Ising model on the simple cubic lattice, with J₁, J₂, J₃ and J₅

The infinite simple cubic lattice consists of the integer points (x, y, z), with metric R² = x² + y² + z². Each site has a spin σ = ±1, and H = Σ J σᵢσⱼ, counting each pair once, with couplings labelled by symmetry class.

class | R² | example | pairs per site
1 | 1 | (0,0,0) to (1,0,0) | 3
2 | 2 | (0,0,0) to (1,1,0) | 6
3 | 3 | (0,0,0) to (1,1,1) | 4
5 | 5 | (0,0,0) to (2,1,0) | 12

Bound the ground-state energy per site, E₀, for (J₁, J₂, J₃, J₅) = (−4, −1, 1, 1), (5, 3, −2, 1), (3, 1, −1, −1) and (3, −1, 1, −1).

With spatial averages C = ⟨σᵢσⱼ⟩, the energy per site is E = 3J₁C₁ + 6J₂C₂ + 4J₃C₃ + 12J₅C₅. An inequality that holds in every state of a small cluster can be averaged over all the cluster's symmetry images. That makes it a linear constraint on these moments in any configuration, periodic or not. Below, a, b, c, … are the values on a cluster's sites, in order, and brackets give the classes of their pairs. Each step adds a constraint that the last optimum violates, and minimizes E again. The steps were picked from a wider search, with the final certificate known.

For (−4, −1, 1, 1), E = −12C₁ − 6C₂ + 4C₃ + 12C₅. Term by term, E ≥ −34 at the moments (C₁, C₂, C₃, C₅) = (1, 1, −1, −1).
On the triangle a (0,0,0), b (1,0,0), c (2,1,0) [ab in class 1; bc in 2; ac in 5], ⟨(a−b+c)²⟩ = 3 − 2C₁ − 2C₂ + 2C₅ ≥ 1, as the sum is odd, so L₁ = 1 − C₁ − C₂ + C₅ ≥ 0. It was −2 at the last optimum; now linear programming gives E ≥ −22 at (1, −1, −1, −1).
On the right triangle a (0,0,0), b (1,0,0), c (0,1,0) [ab, ac in 1; bc in 2], (b+c−a)² ≥ 1 gives L₂ = 1 − 2C₁ + C₂ ≥ 0. It was −2; now E ≥ −18 at (1/3, −1/3, −1, −1).
On (0,0,0), (2,1,0), (1,2,0) [bc in 2; ab, ac in 5], (a+b+c)² ≥ 1 gives L₃ = 1 + C₂ + 2C₅ ≥ 0. It was −4/3; now E ≥ −16 at (1/2, 0, −1, −1/2).
On (0,0,0), (1,1,0), (0,0,1) [ac in 1; ab in 2; bc in 3], (b+c−a)² ≥ 1 gives L₄ = 1 − C₁ − C₂ + C₃ ≥ 0. It was −1/2; now E ≥ −14 at (1/2, 0, −1/2, −1/2).
On a (0,−1,0), b (1,0,0), c (2,0,0), d (1,1,0), e (0,0,1) [bc, bd in 1; ab, ae, be, cd in 2; de in 3; ac, ad, ce in 5], ⟨(a−b+c+d+e)²⟩ = 5 − 4C₁ + 2C₃ + 6C₅ ≥ 1, so L₅ = 2 − 2C₁ + C₃ + 3C₅ ≥ 0. It was −1; now E ≥ −58/5 at (3/5, 1/5, −1/5, −1/5).
On a (0,0,−1), b (0,−1,0), c (−1,0,0), d (0,0,0), e (1,1,0), f (1,0,1) [ad, bd, cd in 1; ab, ac, bc, de, df, ef in 2; ae, bf in 3; af, be, ce, cf in 5], ⟨(a+b+c−2d+e+f)²⟩ = 9 − 12C₁ + 4C₃ + 8C₅ ≥ 1, so L₆ = 2 − 3C₁ + C₃ + 2C₅ ≥ 0. It was −2/5; now E ≥ −34/3 at (1/3, 1/3, −1/3, −1/3).
On a (0,0,−1), b (0,−1,0), c (0,0,0), d (1,0,0), e (2,0,0), f (1,1,0), g (0,0,1) [ac, bc, cd, cg, de, df in 1; ab, ad, bd, bg, cf, dg, ef in 2; af, fg in 3; ag, ce in a further class 4, with R² = 4; ae, be, bf, eg in 5], ⟨(a+b−c−d+e+f+g)²⟩ = 7 − 8C₁ − 2C₂ + 4C₃ + 8C₅ ≥ 1, so L₇ = 3 − 4C₁ − C₂ + 2C₃ + 4C₅ ≥ 0. It was −2/3; now E ≥ −10 at (2/3, 1/3, 0, 0).
The certificate is E + 10 = 4L₁ + 2L₇, in which no term is negative. From above, a search of periodic cells suggests σ = −1 only where x + y + z ≡ 0 mod 2 (2-site cell, rock-salt order). Per cell 6 of 6, 0 of 12, 8 of 8 and 24 of 24 pairs are antiparallel, and the moments are (−1, 1, −1, −1), so E₀ = −10.
Relative to the ordering energy (a uniformly random configuration’s energy minus this one’s), 10, the gap went 240%, 120%, 80%, 60%, 40%, 16%, 13%, 0, and dropping one constraint reopens it to 40% (L₁) or 13% (L₇). The simpler choice of σ = +1 everywhere has moments (1, 1, 1, 1), so the certificate's nonzero term is L₇ = 4, and it lies 2·4 = 8 above the lower bound.

For (5, 3, −2, 1), E = 15C₁ + 18C₂ − 8C₃ + 12C₅. With L₁ to L₇, E ≥ −41 at (−1, −1, 1, 0).
On the sites of L₂, (a+b+c)² ≥ 1 gives L₈ = 1 + 2C₁ + C₂ ≥ 0. It was −2; now E ≥ −26 at (0, −1, 1, 0).
On (0,0,0), (2,1,0), (1,0,1) [ac in 2; bc in 3; ab in 5], (a−b+c)² ≥ 1 gives L₉ = 1 + C₂ − C₃ − C₅ ≥ 0. It was −1; now E ≥ −23 at (−1/3, −1/3, 1, −1/3).
The certificate is E + 23 = (15/2)L₃ + (15/2)L₈ + 3L₉ + 5(1 − C₃). Take σ = −1 only where y + z ≡ 0 mod 2 (2-site cell). Per cell 4 of 6, 8 of 12, 0 of 8 and 16 of 24 pairs are antiparallel, which matches the optimum, so E₀ = −23.
Relative to the ordering energy, 23, the gap went 78%, 13%, 0, and dropping one constraint reopens it to 65% (L₃), 43% (L₈) or 13% (L₉). For general couplings the multipliers are (4J₂ + 8J₅ − J₁)/2 on L₃, 3J₁/2 on L₈, 4J₂ − J₁ − 4J₅ on L₉ and J₁ − 4J₂ − 4J₃ + 4J₅ on (1 − C₃). Varying J₃ alone, the proof holds for J₃ ≤ −3/4.

For (3, 1, −1, −1), E = 9C₁ + 6C₂ − 4C₃ − 12C₅. With L₁ to L₉, E ≥ −19 at (−1, 1, 1, 1).
On the sites of L₄, (a−b+c)² ≥ 1 gives L₁₀ = 1 + C₁ − C₂ − C₃ ≥ 0. It was −2; now E ≥ −17 at (−3/5, 1/5, 1/5, 1).
On the sites of L₃, (b+c−a)² ≥ 1 gives L₁₁ = 1 + C₂ − 2C₅ ≥ 0. It was −4/5; now E ≥ −25/2 at (−1/2, 0, 1/2, 1/2).
On a (0,−1,0), b (−1,0,0), c (0,0,0), d (1,0,0), e (0,1,0), f (0,0,2) [ac, bc, cd, ce in 1; ab, ad, be, de in 2; ae, bd, cf in 4; af, bf, df, ef in 5], ⟨(a+b+2c+d+e−f)²⟩ = 9 + 16C₁ + 8C₂ − 8C₅ ≥ 1, so L₁₂ = 1 + 2C₁ + C₂ − C₅ ≥ 0. It was −1/2; now E ≥ −76/7 at (−2/7, 1/7, 4/7, 4/7).
On a (0,0,−1), b (0,−1,0), c (−1,0,0), d (0,0,0), e (1,1,0), f (1,0,1), g (0,1,1) [ad, bd, cd in 1; ab, ac, bc, de, df, dg, ef, eg, fg in 2; ae, bf, cg in 3; af, ag, be, bg, ce, cf in 5], ⟨(a+b+c+d−e−f−g)²⟩ = 7 + 6C₁ + 6C₂ − 6C₃ − 12C₅ ≥ 1, so L₁₃ = 1 + C₁ + C₂ − C₃ − 2C₅ ≥ 0. It was −6/7; now E ≥ −17/2 at (−1/2, 1, −1/2, 1).
On a (0,0,−1), b (0,−1,0), c (0,0,0), d (1,0,0), e (2,0,0), f (0,1,0), g (1,1,0), k (0,0,1), l (1,0,1), m (0,1,1), o (1,1,1), add these lines, whose means follow the arrows:
  3de + 2(ac + bc + dg + dl) + cf + ck + go + lo + mo − 2cd → 14C₁
  3ab + 2(eg + el + gl + gm + lm) + af + bk + do + fk − (cg + cl + cm + df + dk) − 3(ad + bd) → 6C₂
  2dm + eo − co − 2(ag + bl) → −2C₃
  −(ef + ek) − 2(al + am + bg + bm) − 3(ae + be) → −16C₅
  ak + bf − 2ce → 0, in class 4
  2em − (ao + bo) → 0, in a further class 6, with R² = 6
Over 2¹¹ states the least sum is −10, so L₁₄ = 5 + 7C₁ + 3C₂ − C₃ − 8C₅ ≥ 0. It was −3; now E ≥ −7 at (−1/2, 1/4, 1/4, 1/4).
The certificate is E + 7 = L₁₂ + (7/2)L₁₃ + (1/2)L₁₄. Take σ = −1 only where x + 2y − z ≡ 0, 1 mod 4 (4-site cell). Per cell 8 of 12, 12 of 24, 8 of 16 and 16 of 48 pairs are antiparallel, and the moments are (−1/3, 0, 0, 1/3), so E₀ = −7.
Relative to the ordering energy, 7, the gap went 171%, 143%, 79%, 55%, 21%, 0, and dropping one constraint reopens it to 3.6% (L₁₂), 27% (L₁₃) or 21% (L₁₄). The simpler choice of σ = −1 only where y + z ≡ 0 mod 2 (2-site cell) has moments (−1/3, −1/3, 1, −1/3), so the certificate's nonzero terms are L₁₂ = 1/3 and L₁₄ = 10/3, and it lies 1/3 + (1/2)·(10/3) = 2 above the lower bound.

For (3, −1, 1, −1), E = 9C₁ − 6C₂ + 4C₃ − 12C₅. With L₁ to L₁₄, E ≥ −106/5 at (−4/5, 1, −4/5, 2/5).
On the sites of L₁, (a+b−c)² ≥ 1 gives L₁₅ = 1 + C₁ − C₂ − C₅ ≥ 0. It was −6/5; now E ≥ −271/19 at (−5/19, 3/19, −1, 11/19).
On the sites of L₉, (b+c−a)² ≥ 1 gives L₁₆ = 1 − C₂ + C₃ − C₅ ≥ 0. It was −14/19; now E ≥ −56/5 at (−2/5, 1/5, −2/5, 2/5).
On a (2,0,0), b (0,1,0), c (1,1,0), d (0,0,1), e (1,0,1) [bc, de in 1; ac, ae, bd, ce in 2; be, cd in 3; ab, ad in 5], ⟨(b+c+d+e−a)²⟩ = 5 + 4C₁ + 4C₃ − 4C₅ ≥ 1, so L₁₇ = 1 + C₁ + C₃ − C₅ ≥ 0. It was −1/5; now E ≥ −141/13 at (−3/13, 3/13, −3/13, 7/13).
On a (0,0,0), b (1,0,0), c (1,1,0), d (2,1,0), e (1,0,1), f (2,0,1), g (0,1,1) [ab, bc, be, cd, ef in 1; ac, ae, ag, bd, bf, ce, cg, df, eg in 2; bg, cf, de in 3; ad, af, dg, fg in 5], ⟨(c+d+e+f−a−b−g)²⟩ = 7 + 2C₁ − 6C₂ + 6C₃ − 8C₅ ≥ 1, so L₁₈ = 3 + C₁ − 3C₂ + 3C₃ − 4C₅ ≥ 0. It was −10/13; now E ≥ −232/23 at (−10/23, 5/23, −4/23, 8/23).
On a (0,−1,−1), b (1,1,−1), c (0,−1,0), d (1,−1,0), e (−1,0,0), f (0,0,0), g (1,0,0), k (2,0,0), l (0,1,0), m (1,1,0), o (0,0,1), p (1,0,1), add:
  6(ac + bm) + 2(cd + dg + ef + fl + gk + lm + op) → 26C₁
  2(ad + bl + dp + lo) − (eo + kp) − 2(af + bg + ce + co + df + fp + gl + go + km + mp) → −14C₂
  4(cp + mo) + 2(ag + bf) − 2(ae + bk) → 8C₃
  −2(al + bd + de + dl + kl) − 3(ep + ko) − 4(ao + bp) − 6cm − 8ab → −38C₅
  4(ap + bo) + 2(ak + be) − 6(am + bc) → 0, in class 6
Over 2¹² states the least sum is −26, so L₁₉ = 13 + 13C₁ − 7C₂ + 4C₃ − 19C₅ ≥ 0. It was −34/23; now E ≥ −29/3 at (−5/9, 1/3, −1/3, 1/9).
The certificate is E + 29/3 = (8/3)L₁₅ + (5/3)L₁₇ + (1/3)L₁₈ + (1/3)L₁₉. Take σ = −1 only where 2x + 3y − 2z ≡ 0, 1, 2 mod 6 (6-site cell). Per cell 14 of 18, 12 of 36, 16 of 24 and 32 of 72 pairs are antiparallel, which matches the optimum, so E₀ = −29/3.
Relative to the ordering energy, 29/3, the gap went 119%, 48%, 16%, 12%, 4.3%, 0, and dropping one constraint reopens it to 6.0% (L₁₅), 1.6% (L₁₇), 2.0% (L₁₈) or 4.3% (L₁₉). As C₅ = 1/9 + (41/36)L₁₅ + (13/18)L₁₇ − (1/18)L₁₈ − (5/36)L₁₉, any configuration within ε of E₀ has 1/9 − (5/12)ε ≤ C₅ ≤ 1/9 + (13/30)ε.

The searches whose results were kept took 0.8 s, with candidate clusters and inequalities already listed.